Consistent marginals for the spin-2 XY chain with rhombic anisotropy

Each site n ∈ ℤ has a spin Sₙ of length 2 (ħ = 1), and

H = Σₙ [SˣₙSˣₙ₊₁ + 0.5 SʸₙSʸₙ₊₁ − 0.25 [(Sˣₙ)² − (Sʸₙ)²]].

Bound the ground-state energy per site, e, by requiring a cluster's density matrix to look translation invariant.

Gaps and percentages come from the printed, rounded numbers.

On S₁S₂S₃, sharing each term equally among its copies gives

K = (1/2) (Sˣ₁Sˣ₂ + Sˣ₂Sˣ₃) + (1/4) (Sʸ₁Sʸ₂ + Sʸ₂Sʸ₃) − (1/12) [(Sˣ₁)² − (Sʸ₁)² + (Sˣ₂)² − (Sʸ₂)² + (Sˣ₃)² − (Sʸ₃)²],

whose translates add up to H. The sectors of K begin at −4.79505 for even parity of the number of steps down from all spins up and −4.79504 for odd. So e ≥ −4.79505 (bounds are verified and rounded outwards). Averaged over translations, the true state has the same reduced density matrix (marginal) on S₁S₂ and S₂S₃, and minimizing ⟨K⟩ under that condition raises the bound to −4.78618. To see what matters, each row below requires one more operator to have the same mean on all its copies in the cluster. Each was picked for its gain and simplicity, from up to 13 tried at that step.

operator | copies' means in the previous optimal density matrix | e ≥ | part of the full gain so far
(Sˣₙ)² | 3.979, 3.966, 3.979 | −4.79206 | 34%
(Sˣₙ)² − (Sʸₙ)² | 3.09, 2.99, 3.09 | −4.78621 | 99.7%

The multipliers of these conditions add terms that cancel between translates. Rounded, they give the certificate

K′ = 0.5 Sˣ₁Sˣ₂ + 0.5 Sˣ₂Sˣ₃ + 0.25 Sʸ₁Sʸ₂ + 0.25 Sʸ₂Sʸ₃ − 0.04 [(Sˣ₁)² − (Sʸ₁)²] − 0.17 [(Sˣ₂)² − (Sʸ₂)²] − 0.04 [(Sˣ₃)² − (Sʸ₃)²] + 0.3 (Sˣ₁)² − 0.6 (Sˣ₂)² + 0.3 (Sˣ₃)².

The sectors of K′ begin at −4.786313 for even parity and −4.786312 for odd. So e ≥ −4.78632. The last row's −4.78621 uses the multipliers before rounding, and the full −4.78618 uses all the conditions, in separate certificates.

Matrix-product states of bond dimension χ give e ≤ −4.7835 (χ = 2) and −4.7836 (χ = 4 to 32). The best product state found has −4.7599, so the correlation energy is about 0.0237. The table's three lower bounds impose no condition, equal means for the terms of H, and equal marginals. The gap from the third to −4.7836 is given relative to the correlation energy.

cluster | states | no condition | terms of H | marginals | gap | time
S₁S₂ | 25 | −4.816 | −4.816 | −4.816 | 137% | 0.4 s
S₁S₂S₃ | 125 | −4.79505 | −4.7930 | −4.78618 | 11% | 0.1 s

Hence −4.78618 ≤ e ≤ −4.7836. The lower bound comes from the marginals on S₁S₂S₃, by a separate certificate that is not printed. On S₁S₂S₃, operators outside H close 73% of the gap left at −4.7930.

uncertified mean | optimum on 3 spins | trial state
SˣₙSˣₙ₊₁ | −3.972 | −3.976
SʸₙSʸₙ₊₁ | −0.114 | −0.098
(Sˣₙ)² − (Sʸₙ)² | 3.028 | 3.035
(Sˣₙ)² | 3.978 | 3.981

The optimum has entropy under 0.01 bits on S₁S₂S₃ but 1.06 on S₁S₂, a drop that no translation-invariant state can have.

With coefficient g on O = (Sˣₙ)² − (Sʸₙ)², equal marginals within S₁S₂S₃ and freshly optimized trial states with χ ≤ 16 give:

g | e ≥ | e ≤ | product state | gap | ⟨O⟩ at the optimum | in the trial state
−0.125 | −4.4109 | −4.4071 | −4.3777 | 13% | 2.974 | 2.987
−0.25 | −4.78618 | −4.7836 | −4.7599 | 11% | 3.028 | 3.035
−0.375 | −5.1673 | −5.1654 | −5.1456 | 9.6% | 3.066 | 3.071
−0.5 | −5.5524 | −5.5510 | −5.5341 | 8.3% | 3.095 | 3.098
−0.75 | −6.33133 | −6.33051 | −6.31754 | 6.3% | 3.134 | 3.135